Positive kernels for the spin-1 chain with Heisenberg couplings 1/r³ and short-range Ising bonds

Each site n ∈ ℤ has a spin Sₙ of length 1 (ħ = 1), and

H = Σₙ Σᵣ J(r) Sₙ·Sₙ₊ᵣ + Σₙ [SᶻₙSᶻₙ₊₁],

with J(r) = 1/r³ for every r ≥ 1. Bound the ground-state energy per site, e, with no cut-off on the range.

Bounds are rounded outwards (lower ones down, upper ones up), and each term of a lower bound, such as the self-energy, is rounded down. Gaps and percentages come from the printed numbers.

For a block of ℓ adjacent spins with total spin T, let Q(ℓ) = T² ≥ 0. Summed over positions, it holds each pair at distance r < ℓ with weight 2(ℓ − r), and each Sₙ² with weight ℓ. Since J = 1, 1/8, 1/27, 1/64, 1/125, 1/216, … is convex, the numbers a(ℓ) = [J(ℓ − 1) − 2J(ℓ) + J(ℓ + 1)]/2 are positive: a(4) ≈ 0.00689, a(5) ≈ 0.00213, a(6) ≈ 0.000828, a(7) ≈ 0.000376, …. Per site, the sum of a(ℓ)Q(ℓ) over ℓ ≥ 4 is ½G(0) Sₙ² + Σᵣ G(r) Sₙ·Sₙ₊ᵣ, where G equals J for r ≥ 3 and continues inwards along a straight line, G(2) = 101/1728, G(1) = 23/288 and G(0) = 175/1728. G is called a positive kernel because this operator is nonnegative.

Taking that operator out of H leaves J − G = 265/288 at r = 1 and 115/1728 at r = 2, the short-range terms, and the self-energy −(175/3456) Sₙ² = −175/1728. Apart from that constant, this is the sum of the translates of

K = (265/576) (S₁·S₂ + S₂·S₃) + (115/1728) S₁·S₃ + (1/2) (Sᶻ₁Sᶻ₂ + Sᶻ₂Sᶻ₃),

and so at least K's lowest level per site. The sectors of K begin at −1.638 for total Sᶻ = 0 (7 states), −2.08204 for ±1 (6), −0.262 for ±2 (3) and 3433/1728 ≈ 1.987 for ±3 (1). So e ≥ −2.0821 − 0.1013 = −2.1834.

A matrix-product state of bond dimension 24, with blocks of over 49 spins bounded piecewise by Cauchy–Schwarz, gives e ≤ −2.078. It has ⟨Q(4)⟩ = 2.35, ⟨Q(5)⟩ = 3.65, ⟨Q(6)⟩ = 3.22, ⟨Q(7)⟩ = 4.51 and ⟨Q(12)⟩ = 5.80. Its Σ a(ℓ)⟨Q(ℓ)⟩ over 4 ≤ ℓ ≤ 49 is 0.031, which is 29% of the gap from −2.078 down to −2.1834.

Using only blocks with ℓ ≥ 6 gives G(0), …, G(4) ≈ 0.0249, 0.0215, 0.0181, 0.0147, 0.01137, so J − G ≈ 0.9785, 0.1069, 0.0223, 0.0043. Sharing each remaining term unevenly among its copies on five spins gives

K = 0.15 S₁·S₂ + 0.35 S₂·S₃ + 0.3285 S₃·S₄ + 0.15 S₄·S₅ − 0.05 S₁·S₃ + 0.2069 S₂·S₄ − 0.05 S₃·S₅ + 0.01115 S₁·S₄ + 0.01115 S₂·S₅ + 0.0043 S₁·S₅ − 0.15 Sᶻ₁Sᶻ₂ + 0.65 Sᶻ₂Sᶻ₃ + 0.65 Sᶻ₃Sᶻ₄ − 0.15 Sᶻ₄Sᶻ₅.

The lowest sectors of K begin at −2.046 for total Sᶻ = 0, −2.07052 for ±1, −1.880 for ±2 and −1.780 for ±3. So e ≥ −2.0706 − 0.0249 (self-energy) − 0.0002 (rounding of the couplings) = −2.0957.

Below, couplings that fit in a cluster are bounded by minimizing over density matrices with equal left and right marginals. The longer ones are each set to their least value, −2 J(r), or absorbed in a kernel that equals J at those distances. It is the straight line, or an optimized one that may hold any squares of weighted sums of 25 adjacent spins. A gap is the distance to −2.078 as a fraction of |e| ≈ 2.078.

spins | ΣJ beyond the cluster | bond by bond | gap | straight line | gap | optimized | gap | its time
3 | 0.077 | −2.256 | 8.6% | −2.153 | 3.6% | −2.145 | 3.2% | 0.1 s
4 | 0.040 | −2.214 | 6.5% | −2.128 | 2.4% | −2.123 | 2.2% | 0.2 s
5 | 0.024 | −2.131 | 2.6% | −2.094 | 0.77% | −2.091 | 0.63% | 0.7 s

Altogether −2.091 ≤ e ≤ −2.078. The lower bound comes from the table's optimized entry for five spins, by a separate certificate that is not printed. On five spins the optimized kernel leaves a gap of 0.013, 4.1 times smaller than the 0.053 from bounding far bonds one by one. The kernels there, and the uncertified means of Sₙ·Sₙ₊ᵣ, are:

r | J | straight-line G | optimized G | mean with the optimized G | in the trial state
0 | – | 0.0249 | 0.0159 | – | –
1 | 1.0 | 0.0215 | 0.0127 | −1.290 | −1.270
2 | 0.13 | 0.0181 | 0.0099 | 0.932 | 0.937
3 | 0.037 | 0.0147 | 0.0089 | −0.892 | −0.888
4 | 0.016 | 0.0114 | 0.0088 | 0.915 | 0.870